Choosing moments to bound the energy of 3-aminoacrolein in the Pariser–Parr–Pople model

The molecule is C₃H₅NO, with the SMILES NC=CC=O. Its five heavy atoms, numbered in that order, have one π orbital each, and the four bonds are 1–2–3–4–5. The Hamiltonian is H = −t Σ hᵢⱼ + Σ εᵢnᵢ + U Σ nᵢ↑nᵢ↓ + Σ Vᵢⱼ(nᵢ − zᵢ)(nⱼ − zⱼ), where hᵢⱼ = Σσ (c†ᵢσ cⱼσ + h.c.) hops along a bond. Here t = 2.4 eV and U = 11.13 eV. The site energy εᵢ is −10 eV on nitrogen 1, −4 eV on oxygen 5, and 0 elsewhere. The core charge zᵢ is 2 on atom 1, and 1 elsewhere. The geometry is idealized as flat, with bonds of 1.4 Å and 120° angles; 1–2–3–4 and 2–3–4–5 are trans. The last sum has each pair of atoms once. At r Å apart, Vᵢⱼ is the Mataga–Nishimoto form U/(1 + Ur/14.4) rounded to 0.01 eV, which at the shortest distances gives 5.35 eV at 1.40 Å, 3.87 eV at 2.425 Å and 2.88 eV at 3.70 Å.

E₀ is the lowest energy of this finite lattice model with six π electrons. Which of nine families of constraints raise a lower bound on it most cheaply?

Bounds are rounded outwards (lower ones down, upper ones up), and in the table of candidates, shares between 1.5% and 2% are rounded down. Unless stated otherwise, gaps and percentages come from the printed numbers.

The Hückel levels are −10.576, −5.396, −2.582, 0.851 and 3.703 eV, so six free electrons close a shell below a gap of 3.433 eV, at a total of −37.11 eV. With the interaction, the best determinant found, which breaks spin symmetry with |n↑ − n↓| up to 0.29, gives E₀ ≤ −19.85487 eV, and a numerical eigenvector of spin 0 over 100 determinants gives E₀ ≤ −20.79236 eV. Their difference, 0.93749 eV, serves as the correlation energy.

A ground state makes the matrix ⟨A†B⟩ positive semidefinite for A, B in any list of operators, and has ⟨A†(Σnᵢ − 6)⟩ = 0, so the least ⟨H⟩ under these conditions is a lower bound. The first list has 1, cᵢσ, nᵢ, nᵢ↑nᵢ↓, cᵢ↑cᵢ↓, the spins Sᵢ and their adjoints. Averaging over spin rotations leaves 80 unknown moments, and the bound is −24.67733 eV. No state has the optimal moments found. They make atom 3 empty, single and double with probabilities p₀ = 0.000, p₁ = 1.000 and p₂ = 0.000, for which Cauchy–Schwarz limits √(⟨h₂₃⟩² + ⟨h₃₄⟩²) to √(8p₁)(√p₀ + √p₂) = 0.00, yet they have √(1.609² + 1.000²) = 1.89.

At atom 2 the equations of motion are
  [c₂↑, H] = −2.4c₁↑ − 2.4c₃↑ + 11.13n₂↓c₂↑ + φc₂↑,
  [n₂↓c₂↑, H] = 11.13n₂↓c₂↑ + φn₂↓c₂↑ − 2.4(n₂↓c₁↑ − S⁻₂c₁↓ + c†₁↓c₂↑c₂↓) − 2.4(n₂↓c₃↑ − S⁻₂c₃↓ + c†₃↓c₂↑c₂↓),
where φ = 5.35(n₁ − 2) + 5.35(n₃ − 1) + 3.87(n₄ − 1) + 2.88(n₅ − 1) is the potential of the other atoms.
They suggest some of these nine candidates, each taken together with adjoints, spin-rotated images and i ↔ j:
- Hubbard operators: nᵢ↓cᵢ↑ on the 5 atoms
- bond hops: c†ᵢσ cⱼσ′ on the 4 bonds
- spin-dressed electrons: Sᶻᵢcⱼ↑ + S⁻ᵢcⱼ↓ on the 4 bonds
- charge-dressed electrons: nᵢcⱼ↑ on the 4 bonds
- assisted hops: Σσ (nᵢ,−σ − ½)c†ᵢσ cⱼσ on the 4 bonds
- distant charge dressings: nᵢcₖ↑ on the 3 pairs i, k two bonds apart
- distant pair dressings: c†ₖ↓cᵢ↑cᵢ↓ on the 3 pairs i, k two bonds apart
- three-site density matrices: ρ ⪰ 0 on the 3 connected triples
- stationarity conditions: ⟨[H, A†B]⟩ = 0, true of any eigenstate, for A and B of the form cᵢ↑ or nᵢ↓cᵢ↑

Each round tries every candidate left. The table gives the share of the remaining gap that it closes, and in brackets the moments that it adds. Of those that close at least 2% and a third of the round's largest share, the best per added moment is kept. A row ends when its family is kept. We stop after six rounds. Figures for sets whose bounds aren't printed use unrounded values.

candidate | round 1 | round 2 | round 3 | round 4 | round 5 | round 6
Hubbard operators | 77% (30)
bond hops | 91% (65) | 64% (57)
spin-dressed electrons | 0% (57) | 30% (69) | 48% (60)
charge-dressed electrons | 48% (57) | 73% (69) | 45% (60) | 66% (87)
assisted hops | 45% (117) | 15% (102) | 64% (129) | 55% (120) | 37% (102) | 14% (94)
distant charge dressings | 6% (38) | 18% (47) | 1.7% (37) | 22% (69) | 57% (63)
distant pair dressings | 4% (34) | 6% (46) | 1% (46) | 15% (68) | 43% (87) | 42% (97)
three-site density matrices | 96% (225) | 90% (204) | 82% (177) | 85% (153) | 71% (126) | 63% (126)
stationarity conditions | 0% (40) | 0% (40) | 1% (36) | 0.1% (36) | 0.5% (32) | 6% (26)

round | added | moments | largest block | seconds for the kept set | E₀ ≥ | gap/correlation energy
1 | Hubbard operators | 110 | 10 | 0.06 | −21.70401 | 97%
2 | bond hops | 167 | 18 | 0.1 | −21.11987 | 35%
3 | spin-dressed electrons | 227 | 18 | 0.1 | −20.96412 | 18%
4 | charge-dressed electrons | 314 | 26 | 0.3 | −20.85071 | 6.2%
5 | distant charge dressings | 377 | 31 | 0.4 | −20.81767 | 2.7%
6 | three-site density matrices | 503 | 31 | 0.8 | −20.80183 | 1.0%

The spin-dressed electrons work together with the Hubbard operators: they raise the bound by under 0.001 eV in round 1, but by 0.276 eV in round 2. Once the Hubbard operators are in, the gain from three-site density matrices falls from 3.744 eV to 0.817 eV. Leaving one family out of the final set multiplies its gap by 3.1 (Hubbard operators), 1.00 (bond hops), 2.3 (spin-dressed electrons), 2.3 (charge-dressed electrons), 1.79 (distant charge dressings) and 2.7 (three-site density matrices).

Here are some uncertified moments of the optima found, beside the trial state's. Some spin correlations are left out.

moment | round 1 | round 2 | round 6 | trial state
⟨n₁⟩ | 1.745 | 1.771 | 1.806 | 1.808
⟨n₂⟩ | 0.993 | 0.964 | 0.981 | 0.980
⟨n₃⟩ | 1.046 | 1.062 | 1.078 | 1.079
⟨n₄⟩ | 0.844 | 0.827 | 0.786 | 0.785
⟨n₅⟩ | 1.373 | 1.376 | 1.348 | 1.349
⟨n₁↑n₁↓⟩ | 0.748 | 0.773 | 0.809 | 0.811
⟨n₂↑n₂↓⟩ | 0.137 | 0.131 | 0.156 | 0.156
⟨n₃↑n₃↓⟩ | 0.165 | 0.175 | 0.206 | 0.207
⟨n₄↑n₄↓⟩ | 0.113 | 0.092 | 0.087 | 0.087
⟨n₅↑n₅↓⟩ | 0.394 | 0.400 | 0.381 | 0.381
⟨h₁₂⟩ | 0.986 | 0.939 | 0.863 | 0.862
⟨h₂₃⟩ | 1.347 | 1.361 | 1.473 | 1.474
⟨h₃₄⟩ | 1.030 | 0.971 | 0.874 | 0.868
⟨h₄₅⟩ | 1.497 | 1.492 | 1.555 | 1.561
⟨S₁·S₂⟩ | – | – | −0.066 | −0.066
⟨S₂·S₃⟩ | – | – | −0.372 | −0.372
⟨S₃·S₄⟩ | – | – | −0.120 | −0.116
⟨S₄·S₅⟩ | – | – | −0.366 | −0.368

The mean occupations per one-electron orbital, each rounded on its own, are:

level | round 1 | round 2 | round 6 | trial state
−10.576 | 1.914 | 1.923 | 1.941 | 1.942
−5.396 | 1.914 | 1.894 | 1.887 | 1.889
−2.582 | 1.769 | 1.817 | 1.829 | 1.830
0.851 | 0.338 | 0.261 | 0.253 | 0.249
3.703 | 0.065 | 0.105 | 0.089 | 0.091

With the multipliers checked in interval arithmetic, the families kept give −20.80183 ≤ E₀ ≤ −20.79236 eV.